Free energy of the Ising ferromagnet on a two-dimensional net with coordination 5 and 6

The infinite net has sites A, B, C and D in each cell (x,y). The bonds are A–B, A–B(−1,0), A–C, A–C(−1,0), A–D(0,−1), A–D(−1,−1), B–C(0,−1), B–D, B–D(1,0), C–D, C–D(1,0) and their translates, where a bare letter means cell 0. Each site has a spin + or −, and δᵢⱼ is 1 for equal spins and 0 otherwise. The Boltzmann weight has a factor (5/4)^δᵢⱼ for each bond. Up to a shift of the energy's zero, that is H = −ΣJσᵢσⱼ with βJ = 0.112. Z sums these weights on a box of N sites with free boundaries. Bound p = lim (ln Z)/N, which is −βf per site.

Bounds are rounded outwards (lower ones down, upper ones up). Gaps and percentages come from the printed numbers.

The best product state found is uniform. By Gibbs–Bogoliubov, p is at least any state's entropy plus its mean log weight, here ln 2 + (11/8) ln(5/4), so p ≥ 0.9999.

Order the sites by y, then x, then letter, and write the weight as a product of one factor W per site, which depends on that site and on a few earlier ones, its shield. Summing over the last site turns its W into a number R(shield), and so on backwards, so each site multiplies Z by between min R and max R. Moving a positive factor from some sites in one W to their translates in another leaves p unchanged, and can make R more even. Each site is numbered 0, and its shield 1, 2, … is the first k of its list, but always includes those before the semicolon, with which it interacts.
A: C(−1,0), B(−1,0), D(0,−1), D(−1,−1); C(0,−1), D(1,−1), C(1,−1), D(−1,0), D(2,−1), C(2,−1)
B: A, C(0,−1); D(1,−1), C(−1,0), D(0,−1), B(−1,0), C(1,−1), D(−1,0), D(2,−1), C(2,−1)
C: A; B, C(−1,0), D(1,−1), B(−1,0), D(0,−1), D(−1,0), C(1,−1), D(2,−1), C(2,−1)
D: C, B, C(−1,0), B(−1,0); D(−1,0), D(−2,0), C(1,−1), D(1,−1), C(−2,0), D(2,−1)
Shield states are listed up to reversing all spins.

With nothing moved, only the sites that interact with site 0 matter.
A: W = (5/4)^(δ₀₁ + δ₀₂ + δ₀₃ + δ₀₄), so R(++++) = 625/256 + 1 = 881/256, R(++−−) = R(+−+−) = R(+−−+) = 2×25/16 = 25/8, and otherwise R = 205/64.
B: W = (5/4)^(δ₀₁ + δ₀₂), so R(++) = 25/16 + 1 = 41/16, R(+−) = 2×5/4 = 5/2.
C: W = (5/4)^δ₀₁, and R = 5/4 + 1 = 9/4 always.
D: W = (5/4)^(δ₀₁ + δ₀₂ + δ₀₃ + δ₀₄), so R(++++) = 625/256 + 1 = 881/256, R(++−−) = R(+−+−) = R(+−−+) = 2×25/16 = 25/8, and otherwise R = 205/64.
Hence 25/8 × 5/2 × 9/4 × 25/8 ≤ e^(4p) ≤ 881/256 × 41/16 × 9/4 × 881/256, and 1.001 ≤ p ≤ 1.056.

At k = 3, move factors from 2,3 of A to 0,3 of B; 1,2 of A to 0,2 of C; 1,2 of D to 0,2 of C; 1,3 of D to 0,3 of C and 3,4 of D to 0,2 of C.
A: W = (5/4)^(δ₀₁ + δ₀₂ + δ₀₃ + δ₀₄) · (33/34)^(δ₁₂ + δ₂₃), so R(++++) = 2.300 + 0.942 = 3.242, R(+++−) = 1.83992 + 1.17755 ≈ 3.017, R(++−+) = R(+−−−) = 1.896 + 1.213 = 3.109, R(++−−) = R(+−−+) = 2×1.5165 = 3.033, R(+−++) = 1.953 + 1.250 = 3.203, R(+−+−) = 2×1.5625 = 3.125.
B: W = (5/4)^(δ₀₁ + δ₀₂) · (34/33)^δ₀₃, so R(+++) = 425/264 + 1 = 689/264, R(++−) = 25/16 + 34/33 = 1369/528, R(+−+) = R(+−−) = 85/66 + 5/4 = 335/132.
C: W = (5/4)^δ₀₁ · (34/33)^δ₀₂ · (35/34)^(2δ₀₂) · (19/18)^δ₀₃, so R(+++) = 1.441 + 1 = 2.441, R(++−) = 1.3648 + 1.0556 ≈ 2.420, R(+−+) = 1.319 + 1.092 = 2.411, R(+−−) = 1.250 + 1.152 = 2.402.
D: W = (5/4)^(δ₀₁ + δ₀₂ + δ₀₃ + δ₀₄) · (34/35)^(δ₁₂ + δ₃₄) · (18/19)^δ₁₃, so R(++++) = 2.183 + 0.894 = 3.077, R(+++−) = R(+−++) = 1.7975 + 1.1504 ≈ 2.948, R(++−+) = R(+−−−) = 1.8973 + 1.2143 ≈ 3.112, R(++−−) = 2×1.4745 = 2.949, R(+−+−) = 2×1.4803 ≈ 2.961, R(+−−+) = 2×1.5625 = 3.125.
Hence, rounding outwards, 3.017 × 335/132 × 2.402 × 2.947 ≤ e^(4p) ≤ 3.242 × 689/264 × 2.441 × 3.125, and 0.998 ≤ p ≤ 1.042.

At k = 5, move factors from 2,3 of A to 0,3 of B; 2,4 of A to 0,5 of B; 1,2 of A to 0,2 of C; 2,3 of D to 0,4 of B; 1,2 of D to 0,2 of C; 1,3 of D to 0,3 of C; 1,4 of D to 0,5 of C and 3,4 of D to 0,2 of C.
A: W = (5/4)^(δ₀₁ + δ₀₂ + δ₀₃ + δ₀₄) · (39/40)^(δ₁₂ + δ₂₃ + δ₂₄), so R(+++++) = R(++++−) = 2.263 + 0.927 = 3.190, R(++−−+) = R(++−−−) = R(+−+−+) = R(+−+−−) = R(+−−++) = R(+−−+−) = 2×1.5234 ≈ 3.047, R(+−+++) = R(+−++−) = 1.953 + 1.250 = 3.203, and otherwise R = 3.045.
B: W = (5/4)^(δ₀₁ + δ₀₂) · (40/39)^(δ₀₃ + δ₀₄ + δ₀₅), so R(+++++) = 1.686 + 1 = 2.686, R(++++−) = R(+++−+) = R(++−++) = 1.6437 + 1.0256 ≈ 2.669, R(+++−−) = R(++−+−) = R(++−−+) = 1.603 + 1.052 = 2.655, R(++−−−) = 1.5625 + 1.0789 ≈ 2.641, R(+−+++) = R(+−−−−) = 1.349 + 1.250 = 2.599, and otherwise R = 2.597.
C: W = (5/4)^δ₀₁ · (40/39)^(3δ₀₂ + δ₀₅) · (38/37)^δ₀₃, so R(+++++) = R(+++−+) = 1.421 + 1 = 2.421, R(++++−) = R(+++−−) = 2.411, R(++−++) = R(++−−+) = 2.410, R(++−+−) = R(++−−−) = 2.402, R(+−+++) = R(+−+−+) = 2.396, R(+−++−) = R(+−+−−) = 2.390, R(+−−++) = R(+−−−+) = 2.390, R(+−−+−) = R(+−−−−) = 1.250 + 1.136 = 2.386.
D: W = (5/4)^(δ₀₁ + δ₀₂ + δ₀₃ + δ₀₄) · (39/40)^(δ₁₂ + δ₁₄ + δ₂₃ + δ₃₄) · (37/38)^δ₁₃, so R(+++++) = R(++++−) = 2.148 + 0.880 = 3.028, R(++−++) = R(++−+−) = R(+−−−+) = R(+−−−−) = 1.857 + 1.188 = 3.045, R(++−−+) = R(++−−−) = R(+−−++) = R(+−−+−) = 2×1.4854 ≈ 2.971, R(+−+−+) = R(+−+−−) = 2×1.5214 ≈ 3.043, and otherwise R = 2.965.
Hence, rounding outwards, 3.044 × 2.596 × 2.386 × 2.964 ≤ e^(4p) ≤ 3.204 × 2.686 × 2.421 × 3.045, and 1.005 ≤ p ≤ 1.038.

Next, arbitrary moved factors are optimized for each side separately, the lower one by a local search. The upper bound is then the Markov entropy decomposition, which replaces the entropy per site by that of a site given its shield. Gaps are relative to Δ = p − 1.0000, the gain over uniformly random states, which is 0.0178 at the midpoint of the best bounds.
k | shield states | p ≥ | p ≤ | gap/Δ | time
1 | 19 | 1.001 | 1.056 | 309% | 0.07 s
2 | 20 | 1.001 | 1.037 | 202% | 0.07 s
3 | 24 | 1.001 | 1.036 | 197% | 0.1 s
4 | 32 | 1.006 | 1.029 | 129% | 0.08 s
6 | 128 | 1.0163 | 1.0192 | 16% | 0.1 s
8 | 512 | 1.01750 | 1.01799 | 2.8% | 0.4 s
10 | 2,048 | 1.01769 | 1.01781 | 0.67% | 5 s

The Bethe approximation, 1.01705, lies 3.6% of Δ below the best lower bound. At k = 8, the upper bound is 1.056 with nothing moved, no better with one-site factors, 1.01814 with pairs, no better with triples and 1.01799 with four-site factors, as with all factors.

The local distribution that attains the k = 10 upper bound has, uncertified, ⟨δᵢⱼ⟩ = 0.561, against 0.500 in the product state. With the weight (5/4)^(δᵢⱼ) changed to w^(δᵢⱼ), the bounds on p are these.
w | product state ≥ | k = 8 ≥ | k = 8 ≤
8/7 | 0.876 | 0.882938 | 0.882990
6/5 | 0.943 | 0.95545 | 0.95566
5/4 | 0.999 | 1.01750 | 1.01799
4/3 | 1.088 | 1.1182 | 1.1199
3/2 | 1.260 | 1.3113 | 1.3195
2 | 1.931 | 1.9341 | 1.9409